A quantum dot with 14 nuclei, in a field

An electron spin 1/2 has H = 100 Sᶻ + Σ A S·I (model values, MHz) with 1 × ²⁷Al (I = 5/2, A = 40), 1 × ²⁷Al (I = 5/2, A = 24) and 12 × ²⁷Al (I = 5/2, A = 4). Bound the lowest energy E at M = Sᶻ + Σ Iᶻ = −49/2, 1/2 and 21/2.

Bounds are rounded outwards (lower ones down, upper ones up), and the pieces' minima and the coefficients in Hψ/ψ are rounded down. Gains and percentages come from the printed bounds.

A star of bonds has no sign problem, so by Perron–Frobenius each group's total spin K is maximal in the lowest state, K = (5/2, 5/2, 30). Give each a piece A S·K + βSᶻ − μm, with m = Sᶻ + Kᶻ. These sum to H − μM if Σβ = 100 + 2μ, and then E ≥ μM + the sum of their minima. Their lower Breit–Rabi levels are −A/4 − μm − ½√(A²(K+½)² + 2Aβm + β²), or AK/2 ± β/2 − μm in the stretched states m = ±(K+½). With μ = 0, β = (62, 38, 0) gives E ≥ −93.911 − 56.686 − 62.000 = −212.597 at every M.

Barta's bound is E ≥ min Hψ/ψ for any ψ > 0, with the off-diagonal elements made negative. View a group as 2K qubits with n up, and take ψ = Π zⁿ. To the diagonal energy, flip-flops add −Σ|A|z(2K − n)/2 with the electron up, and −Σ|A|n/(2z) with it down.

M = −49/2. The basis state Sᶻ = −1/2, Kᶻ = (5/2, 5/2, −29) gives E ≤ −(100 + 40×5/2 + 24×5/2 − 4×29)/2 = −72. With μ = −1.8 the minima are:
  A = 40, β = 11, at m = 0: −10 − ½√(120² + 11²) ≥ −70.252
  A = 24, β = 10.4, at m = −1: −6 − 1.8 − ½√(72² − 499.2 + 10.4²) ≥ −42.416
  A = 4, β = 75, at m = −45/2: −1 − 40.5 − ½√(122² − 13500 + 75²) ≥ −83.360
So E ≥ −70.252 − 42.416 − 83.360 + 44.1 = −151.928. With z = (1, 1, 0.14), Hψ/ψ is at least:
  electron up, Σn = 10: −266.8 + 40n₁ + 24n₂ + 2.28n₃, least at (0, 0, 10): −244
  electron down, Σn = 11: 90 − 40n₁ − 24n₂ − 16.286n₃, least at (5, 5, 1): −246.286
So E ≥ −246.286 by Barta. Diagonalizing 72 states certifies [−129.349, −129.348], with ⟨Kᶻ⟩ ≈ (−0.58, −0.74, −23.25).

M = 1/2. The basis state Sᶻ = −1/2, Kᶻ = (5/2, 5/2, −4) gives E ≤ −(100 + 40×5/2 + 24×5/2 − 4×4)/2 = −122. With μ = −1.2 the minima are:
  A = 40, β = 7, at m = −1: −10 − 1.2 − ½√(120² − 560 + 7²) ≥ −70.126
  A = 24, β = 7.6, at m = 1: −6 + 1.2 − ½√(72² + 364.8 + 7.6²) ≥ −42.239
  A = 4, β = 83, at m = −7/2: −1 − 4.2 − ½√(122² − 2324 + 83²) ≥ −74.930
So E ≥ −70.126 − 42.239 − 74.930 − 0.6 = −187.895. With z = (1.3, 1.3, 1.3), Hψ/ψ is at least:
  electron up, Σn = 35: −454 + 46n₁ + 27.6n₂ + 4.6n₃, least at (0, 0, 35): −293
  electron down, Σn = 36: 90 − 35.385n₁ − 21.231n₂ − 3.539n₃, least at (5, 5, 26): −285.094
So E ≥ −293 by Barta. Diagonalizing 72 states certifies [−165.230, −165.229], with ⟨Kᶻ⟩ ≈ (1.30, 1.22, −1.76).

M = 21/2. The basis state Sᶻ = −1/2, Kᶻ = (5/2, 5/2, 6) gives E ≤ −(100 + 40×5/2 + 24×5/2 + 4×6)/2 = −142. With μ = −1 the minima are:
  A = 40, β = 9, at m = 2: −10 + 2 − ½√(120² + 1440 + 9²) ≥ −71.090
  A = 24, β = 6, at m = 0: −6 − ½√(72² + 6²) ≥ −42.125
  A = 4, β = 83, at m = 17/2: −1 + 8.5 − ½√(122² + 5644 + 83²) ≥ −75.291
So E ≥ −71.090 − 42.125 − 75.291 − 10.5 = −199.006. With z = (1.4, 1.4, 2.2), Hψ/ψ is at least:
  electron up, Σn = 45: −578 + 48n₁ + 28.8n₂ + 6.4n₃, least at (0, 0, 45): −290
  electron down, Σn = 46: 90 − 34.286n₁ − 20.572n₂ − 2.91n₃, least at (5, 5, 36): −289.05
So E ≥ −290 by Barta. Diagonalizing 72 states certifies [−176.02, −176.01], with ⟨Kᶻ⟩ ≈ (1.72, 1.67, 7.45).

Each bound's distance from the upper end of E's enclosure, relative to that end's gain below the basis state. The last two bounds optimize a log ψ that is quadratic in the n's:
M | gain | pieces | Barta | quadratic, lower | quadratic, upper
−49/2 | 57.348 | 39% | 204% | −131.78 (4.2%) | −129.341 (0.012%)
1/2 | 43.229 | 52% | 296% | −171.45 (14%) | −165.155 (0.17%)
21/2 | 34.01 | 68% | 335% | −182.94 (20%) | −175.90 (0.32%)